The electric field gradient at N3 in 2,2′-bipyrrole from energy bounds alone

2,2′-Bipyrrole, C₈H₈N₂, has the SMILES c1c[nH]c(-c2ccc[nH]2)c1, whose order numbers its heavy atoms. It is held planar, with these (y, z) in Å and their images under (y, z) → (−y, −z): C1 (−0.66, −2.91), C2 (0.71, −2.85), N3 (1.07, −1.53), C4 (−0.05, −0.72), C6 (1.15, 1.58). Hydrogens lie on the outer bisectors, with C–H = 1.09 Å and N–H = 1.01 Å. Ĥ is the Coulomb Hamiltonian of 8 of its 12 valence π electrons (62 electrons in all are frozen) in 8 orbitals: π₃² π₄² π₅² π₆² of Hartree–Fock (RHF) in 6-31G, and the 4 virtual π combinations closest to the STO-3G space. Its rounded integrals define a finite-basis problem, not the continuum one. Energies are in mEh, with totals counted from E(RHF) = −416.309 Eh. The Fock levels are π₃ −355 (17% each on C4 and C5), π₄ −351, π₅ −344 (24% each on C1 and C7), π₆ −247 (18% each on C2 and C8), π₇ 211 (15% each on C10 and C6), π₈ 322 (20% each on C2 and C8), π₉ 349 (23% each on C1 and C7) and π₁₀ 414 (25% each on C4 and C5). Percentages are uncertified weights of orbitals on atoms and, below, of vectors in excitations i → a of the RHF determinant (only the largest are listed).

ψ is the lowest of 900 ¹Ag states (in C₂h), and A is the electric field gradient at N3, Σq(3x² − r²)/r⁵ over all other charges q, about that nucleus, averaged over its C₂h images (in a.u.). Operators are projected on these states. Enclose ⟨A⟩ in ψ from the concavity of the lowest energy of Ĥ + λA, using a sharp floor under the second level and these trial states, found anew at each λ in fixed orbitals: configuration interaction truncated by excitation rank. Bounds are rounded outwards. Widths are taken from the printed bounds; other table entries, intermediate steps and diagnostics use unrounded values.

As exceptions, the worked example's bounds on ⟨A⟩, its δ, each λ* and ratios quoted in the text come from the printed numbers. The Ritz bound U is rounded up, and Temple's L down.

Shell by shell, RHF gives 0.6327 (nuclei and frozen electrons) − 2×0.1756 (π₃) − 2×0.3157 (π₄) − 2×0.2060 (π₅) − 2×0.0057 (π₆) ≈ −0.773. A's spectrum lies between A₋ = −2.32 and A₊ = 0.72. With ψ as a trial state, the lowest ¹Ag level of Ĥ + λ(A + 0.77) obeys E₀(λ) ≤ E₀(0) + λ(⟨A⟩ + 0.77). So ⟨A⟩ is enclosed by a Ritz bound U ≥ E₀(0) and Temple's L = E − σ²/(β − E) ≤ E₀(±λ), where E and σ are a trial state's mean energy and spread. β is the second level (at λ = 0, 36% π₅ → π₇) rounded down, and is proved by an untimed Cholesky factorization after lifting the lowest state. λ is in mEh per a.u.

CISDT (289 functions) has U = −66.6. At λ = 100, L = −82.81 − 78.986²/(190 + 82.81) ≈ −105.7, so ⟨A⟩ ≥ −0.77 + (−105.7 + 66.6)/100 ≈ −1.17. At λ = −100, L = −75.99 − 73.455²/(231 + 75.99) ≈ −93.6, so ⟨A⟩ ≤ −0.77 + (−66.6 + 93.6)/100 ≈ −0.50.
λ | E | σ | β | L | ⟨A⟩
−500 | −334.4 | 95.9 | 68 | −357.3 | ≤ −0.18
−200 | −110.6 | 70.4 | 213 | −126.0 | ≤ −0.47
−100 | −76.0 | 73.5 | 231 | −93.6 | ≤ −0.50
−50 | −68.1 | 75.5 | 233 | −87.1 | ≤ −0.36
−20 | −66.5 | 76.6 | 232 | −86.2 | ≤ 0.21
0 | −66.7 | 77.2 | 229 | −86.9 | –
20 | −67.9 | 77.7 | 225 | −88.6 | ≥ −1.87
50 | −71.7 | 78.3 | 215 | −93.1 | ≥ −1.30
100 | −82.8 | 79.0 | 190 | −105.7 | ≥ −1.17
200 | −122.0 | 80.4 | 123 | −148.5 | ≥ −1.18
500 | −343.4 | 110 | −160 | −409.5 | ≥ −1.46

Summed over excited states, the uncertified curvature −E₀″(0) is χ = 2×0.330²/300 (36% π₅ → π₇) + 2×0.364²/336 (34% π₃ → π₇) + 2×0.164²/393 (31% π₆ → π₈) + 2×0.320²/487 (32% π₅ → π₉) + … ≈ 0.00254. If the uncertainty δ = U − L(0) = 20.3 and χ stayed constant, ±λ would give a width of 2δ/λ + χλ, which is least, 0.64, at λ* = √(40.6/0.00254) ≈ 130. Of the actual 0.67, rounding aside, about 50% comes from the errors of L, 38% from curvature and the rest from the error of U. Upper bounds E cannot replace L: doing so at λ = ±2 would claim [−0.8089, −0.8038], and miss the true −0.8107.

For each trial space, trying round λ in a range set by λ*, the excitation gap and A's spread, and with the width in units of 0.0375, the distance from RHF's −0.7732 to the uncertified true −0.8107:
trial | dimension | ms each | δ | λ* | best λ tried | lower | upper | width
RHF | 1 | <0.1 | 260 | 450 | ±200 | A₋ | A₊ | 81
CISD | 81 | 0.5 | 22 | 130 | ±100 | −1.25 | −0.45 | 21
CISDT | 289 | 3 | 20 | 130 | ±100 | −1.17 | −0.50 | 18
CISDTQ | 611 | 19 | 0.76 | 24 | ±20 | −0.88 | −0.74 | 3.7
CISDTQ5 | 819 | 50 | 0.64 | 22 | ±20 | −0.87 | −0.75 | 3.2
CISDTQ56 | 891 | 74 | 0.0074 | 2.4 | ±2 | −0.818 | −0.804 | 0.37

From CISDT to CISDTQ56, δ shrinks 2700-fold and the width 48-fold. The RHF value, −0.7732, is first excluded by CISDTQ56, and that proves that correlation in this space lowers ⟨A⟩ by 0.030 to 0.045 a.u. ⟨A⟩ is negative, as CISD is the first to prove. Of the uncertified shift, −0.0375, changes of occupation (chiefly π₃ −0.039, π₅ −0.039, π₆ −0.065, π₇ +0.068 and π₈ +0.045) supply −0.0133. The other −0.0242 is off-diagonal, A_pq times the density matrix, with its largest terms from π₅–π₇ (2×0.283×(−0.0197) ≈ −0.011), π₄–π₈ (2×0.292×(−0.0122) ≈ −0.0071) and π₃–π₅ (2×0.199×(−0.00599) ≈ −0.0024).